A spin glass with local fields on the square lattice, repeating every 16 sites

The infinite square lattice consists of the integer points (x, y), with metric R² = x² + y². Spins σ = ±1 have H = −Σ J σσ′ − Σ η σ, with bonds on the pairs at R² = 1. The couplings have periods (4,0) and (0,4). Counting x from 0 along each row, the rows y = 0 to 3 of a cell are abcd, efgh, ijkl, mnop. Two letters name a bond, which may cross into the next cell. Unless listed, J = 1 and η = 0.

Sample 1: J = −1 on bn, dp, eh, fj, kl; η = −1 on a, b, g, o; η = 1 on i, l; η = −2 on d, m; η = 2 on n, p.
Sample 2: J = −1 on eh, fj, gk, ij, no; η = 1 on b; η = −2 on a, e, j; η = 2 on i.
Sample 3: J = −1 on ae, am, bf, dh, gk, il, jn, ko; η = −1 on h, k; η = 1 on a, p; η = −2 on f; η = 2 on c, e.
Sample 4: J = −1 on bc, op; η = −1 on o; η = −2 on n; η = 2 on j.

Bound each sample's ground-state energy per cell, E₀, over all configurations of the infinite lattice.

Per cell, E = −S + 2W, where S is the sum of the strengths |J| and |η|, and W is that sum over the broken (positive) terms. A loop with a negative product of J, or a path [a…b] with a negative product of J and its two end fields, must break one of these terms. If such loops and paths are weighted so that those through each term add to at most its strength, their total weight is at most W. Those tried here repeat no letter, paths have at most 6 terms, and loops must close in the infinite lattice.

Sample 1 has S = 46. Its shortest candidates have 3 terms ([im], [mn], [mp], [no], [op]), and the best weights give W ≥ 3. Breaking m, o in every cell (a single letter is a field) would pay for these, but gives abnm no break. Allowing up to 4, 5 terms (28, 85 candidates) gives 8, 9.
The certificate puts weight 1 on [im], [mp], [no], abnm, adhe, cdpo, efji, [ghlp], [lkjn]. So E₀ ≥ −46 + 2·9 = −28.
Setting σ = +1 only on h, i, j, l, n, p breaks dh, ei, gh, im, jk, mn, mp, no, op, so W = 9 and E₀ = −28. The shortest loops and paths proved 33% of W. A ground state can break terms with spare strength only at zero density, and here these are bc, bf, cg, fg, gk, il, ko, a, b, d.

Sample 2 has S = 41. Its shortest candidates have 3 terms ([ab], [ei]), and the best weights give W ≥ 2. Breaking ab, ei in every cell would pay for these, but gives adhe no break. Allowing up to 4, 5, 6 terms (15, 28, 64 candidates) gives 7, 7, 8.
The certificate puts weight 1 on [ab], [ei], adhe, bcon, ghlk, [ami], [efj], ijnmpl. So E₀ ≥ −41 + 2·8 = −25.
Setting σ = −1 on the whole cell breaks eh, fj, gk, ij, no, b, i, so W = 8 and E₀ = −25. The shortest loops and paths proved 25% of W. Strength is spare on bf, cd, cg, dp, fg, jk, ko, op, j.

Sample 3 has S = 42. Its shortest candidates have 3 terms ([ae], [ef], [eh]), and the best weights give W ≥ 2. Breaking e in every cell would pay for these, but gives abnm no break. Allowing up to 4 terms (20 candidates) gives 8.
The certificate puts weight 1 on [ae], [ef], adpm, cdhg, ehli, fgkj, ijnm, klpo. So E₀ ≥ −42 + 2·8 = −26.
Setting σ = −1 only on e, f, h, i, j, k, l, m breaks fg, gh, il, lp, mn, mp, e, so W = 8 and E₀ = −26. The shortest loops and paths proved 25% of W. Strength is spare on ab, bc, bf, bn, co, no, c, f, h, k, p.

Sample 4 has S = 37. Its shortest candidate has 3 terms ([jn]), and the best weights give W ≥ 1. Breaking jn in every cell would pay for it, but gives bcgf no break. Allowing up to 4 terms (7 candidates) gives 4.
The certificate puts weight 1 on [jn], bcgf, cdpo, [jko]. So E₀ ≥ −37 + 2·4 = −29.
Setting σ = −1 on the whole cell breaks bc, op, j, so W = 4 and E₀ = −29. The shortest loops and paths proved 25% of W. Strength is spare on ab, ad, ae, am, bn, dh, ef, eh, ei, fj, gh, gk, hl, ij, il, im, kl, lp, mn, mp, no, n.

All this took 0.2 s, with the cell's loops and paths already listed.